Rabi-coupled bosons on the striped square lattice at filling 1

Each site of the infinite striped square lattice (rows of A sites alternate with rows of B sites) holds any number of bosons a and b, with n = n_a + n_b. An A site (1/2 of all) has 2 AA bonds and 2 AB bonds, and a B site has 2 AB bonds and 2 BB bonds.
H = −Σ_AA K_ij − 3 Σ_AB K_ij − ¼ Σ_BB K_ij + Σ u_i, with K_ij = a_i†a_j + b_i†b_j + h.c. and u = 30n_a(n_a − 1) + 30n_b(n_b − 1) + 180n_a n_b − 3(a†b + b†a), to which B sites add 30n.
Bound e, the lowest energy per site at mean density ⟨n⟩ = 1.

Bounds and percentage ranges are rounded outwards (lower ends down, upper ends up). Gaps and other percentages come from the printed numbers.

Anderson's bound writes H as a sum of overlapping cluster Hamiltonians h, each at least its lowest level. A chemical potential handles the density: replacing u by v = u − 50n shifts e by −50. Each h conserves N = Σ n, so small N can be diagonalized (levels at or near the minimum are rounded down, to certified floors). For the tail of large N, h is bounded by a sum of one-site floors, since ±K_ij ≤ n_i + n_j, and minimizing over the composition, with a†b + b†a ≤ n, gives u ≥ 30n² − 33n before the shift on B.
An AA bond has h = −K₁₂ + (1/8)(v₁ + v₂). On |b, b⟩, |a, b⟩, |a, a⟩, |b², 0⟩, |ab, 0⟩, |a², 0⟩ (symmetrized) it is [−25/2, −(3/8)√2, 0, −2, 0, 0; −(3/8)√2, −25/2, −(3/8)√2, 0, −2, 0; 0, −(3/8)√2, −25/2, 0, 0, −2; −2, 0, 0, −5, −(3/8)√2, 0; 0, −2, 0, −(3/8)√2, 10, −(3/8)√2; 0, 0, −2, 0, −(3/8)√2, −5]. For N = 0…4 the lowest levels are 0, −7.625, −13.5974, −13.538, −11.412. For whole n the floor is 3.75n² − 11.375n ≥ 8n − 24.375 on each end, so h ≥ 8N − 48.75, which is at least −8.75 from N = 5 on.
An AB bond, from A to B, has h = −3K₁₂ + (3/8)v₁ + (6/13)v₂. For N = 0…3 the lowest levels are 0, −20.762, −31.6024, −27.741. For whole n the floor is 11.25n² − 34.125n ≥ 20n − 63.25 on A and (180/13)n² − (357/13)n ≥ 20n − 514/13 on B, so h ≥ 20N − 5345/52, which is at least −22.7885 from N = 4 on.
A BB bond has h = −¼K₁₂ + (1/26)(v₁ + v₂). For N = 0…2 the lowest levels are 0, −1.135, −1.8398. For whole n the floor is (15/13)n² − (119/52)n ≥ n − 111/52 on each end, so h ≥ N − 111/26, which is at least −1.2693 from N = 3 on.
So e ≥ 50 + 1/2 × (−13.5974) − 31.6024 + 1/2 × (−1.8398) ≥ 10.679.

Trial states bound e from above. The best Gutzwiller product of one-site states that was found has n = 1. On-site energy 12 and hopping 0 give e ≤ 12.000. Products of clusters of 2 sites, holding 1/2 of the AB bonds, give 11.765. Those of 3 sites, holding 2/3 of the AB bonds, give 11.687. A pair gas starts from n = 1 everywhere, each site in its lowest state, with energy 12. Exciting a bond to the normalized first-order correction to its two sites costs Δ = 76.85, 50.26 and 76.85, with matrix element τ = 1.821, 4.860 and 0.4552 on AA, AB and BB bonds. Let ψ be the square root of a distribution that excites disjoint bonds with weight y² each, y = 0.023, 0.094 and 0.0058. As ψ ≥ 0 and no off-diagonal element of H is positive, other hops can be dropped, and a bond that is excited with probability w adds at most w(Δ − 2τ/y). The monomer–dimer recursion gives w ≥ 0.0005101, 0.008599 and 0.00003248. With 1/2, 1 and 1/2 bonds per site that adds at most −0.479, so e ≤ 11.521.

In the table, a cluster's bonds first have equal weights within a class, each with its share of its ends. Then each u, n and bond gets its own weight. The chemical potential is optimized for every entry. Sectors up to the listed N are certified one by one, on symmetric states, which hold the lowest level by Perron–Frobenius. A star is all the bonds at one site. An asterisk means that the tail's floor is reached, so a higher N could do better. Gaps from the reweighted bounds to 11.521 are relative to T = 0.932, the size of the retained hopping energy in the pair gas.
clusters | sites | N ≤ | states in the largest sector | e ≥ (equal) | e ≥ (reweighted) | gap | seconds
bonds | 2, 2, 2 | 18 | 1330 | 10.680 | 10.715 | 86% | 0.8
4-rings | 4 | 10 | 9752 | 11.003 | 11.003 | 56% | 0.9
stars | 5, 5 | 13 | 138644 | 11.263 | 11.379* | 15% | 460

For the stars, leaving the weights of n, of u or of the bonds unoptimized gives 11.346, 11.330 or 11.376. With all weights free, also making equivalent sites agree on every P(n) up to n = 4 gives 11.399. Thus 11.399 ≤ e ≤ 11.521, and the Gutzwiller bound is too high by 51% to 65% of T.

With the hopping scaled by s, using reweighted 4-rings:
s | e ≥ | Gutzwiller e ≤
1/4 | 11.938 | 12.000
1/2 | 11.752 | 12.000
3/4 | 11.441 | 12.000
5/4 | 10.439 | 12.000
3/2 | 9.750 | 12.000
2 | 8.023 | 11.580
As e is concave in s, the true hopping energy at s = 1 is at least (8.023 − 11.521)/1 = −3.498 and at most (11.521 − 11.938)/0.75 = −0.556.